A stack of three layers of electrons and holes

Fermions with the Coulomb interaction fill parallel planes, each with density 1/(πr_s²) and a neutralizing background in that plane, with no tunnelling. In Hartree units, we bound the ground-state energy per particle, ε, for d = 10, 20 and 40.

Layer | Height z | Charge | r_s | Flavours | Principal masses
1 | 0 | −1 | 15 | 4 | 0.5
2 | d | −1 | 15 | 2 | 1, 4
3 | 2d | 1 | 30 | 2 | 1

Bounds on ε are rounded outwards (lower ones down, upper ones up). Gaps and the trial's gain come from the printed numbers.

A layer with ν flavours has kinetic energy at least t = 1/(ν m r_s²), and its Fermi sea has the exchange energy −8/(3π√ν r_s), with m the masses' geometric mean and exchange reduced by the ellipse. From above, each layer is independently a sea, a polarized sea or a crystal (a polarized determinant of Gaussians on a triangular lattice). Let x be its share of the particles.

Layer | Share x | t | Exchange | Best state | Kinetic | Potential
1 | 4/9 | 0.00222 | −0.0283 | crystal | 0.01276 | −0.06289
2 | 4/9 | 0.00111 | −0.0388 | crystal | 0.00657 | −0.06753
3 | 1/9 | 0.000556 | −0.0200 | crystal | 0.00308 | −0.03426
So Σxt = 0.00154 and ε ≤ −0.0528.

From below (Onsager, Lieb–Narnhofer), smear each charge of layer i, and its background, over a ball of radius Rᵢ, and let zᵢⱼ be the layers' distances. By Newton's theorem that can only lower repulsion, and leaves attraction alone if Rᵢ + Rⱼ ≤ zᵢⱼ. The smeared energy is positive, once the self-energies 3x/(5R) are added. A sheet's potential is −2πn|z|, so unsmearing the backgrounds costs xᵢ⟨|zᵢⱼ + h − h′| − zᵢⱼ⟩/r_s,j² for each ordered pair of layers, h and h′ being heights in their balls. Within a layer that's 18xR/(35r_s²). For hollow shells 3/5 and 18/35 become 1/2 and 2/3.

d = 10 | 1 | 2 | 3
R | 13.7 | 6.4 | 3.6
R/r_s | 0.91 | 0.43 | 0.12
self-energy | 0.01946 | 0.04167 | 0.01852
own background | 0.01392 | 0.00650 | 0.00023
Opposite charges about touch for 2–3 (6.4 + 3.6 ≤ 10). The overlap 1–2 (13.7 + 6.4 > 10) costs 0.00130. So ε ≥ 0.00154 − 0.07965 − 0.02065 − 0.00130, which certifies −0.1001.

d = 20 | 1 | 2 | 3
R | 15.9 | 11.7 | 8.3
R/r_s | 1.1 | 0.78 | 0.28
self-energy | 0.01677 | 0.02279 | 0.00803
own background | 0.01615 | 0.01189 | 0.00053
Opposite charges about touch for 2–3 (11.7 + 8.3 ≤ 20). The overlap 1–2 (15.9 + 11.7 > 20) costs 0.00009. So ε ≥ 0.00154 − 0.04759 − 0.02857 − 0.00009, which certifies −0.0748.

d = 40 | 1 | 2 | 3
R | 16.2 | 15.8 | 24.2
R/r_s | 1.1 | 1.1 | 0.81
self-energy | 0.01646 | 0.01688 | 0.00275
own background | 0.01646 | 0.01605 | 0.00154
Opposite charges about touch for 2–3 (15.8 + 24.2 ≤ 40). No two layers' balls overlap. So ε ≥ 0.00154 − 0.03609 − 0.03405, which certifies −0.0686.

ε ≥ | d = 10 | d = 20 | d = 40
equal shells | −0.1121 (R = 5) | −0.0757 (R = 10) | −0.0722 (R = 13.6)
unequal shells | −0.0939 | −0.0744 | −0.0712
unequal balls | −0.1001 | −0.0748 | −0.0686
best gap/0.0543, the trial's gain over Σxt | 76% | 40% | 29%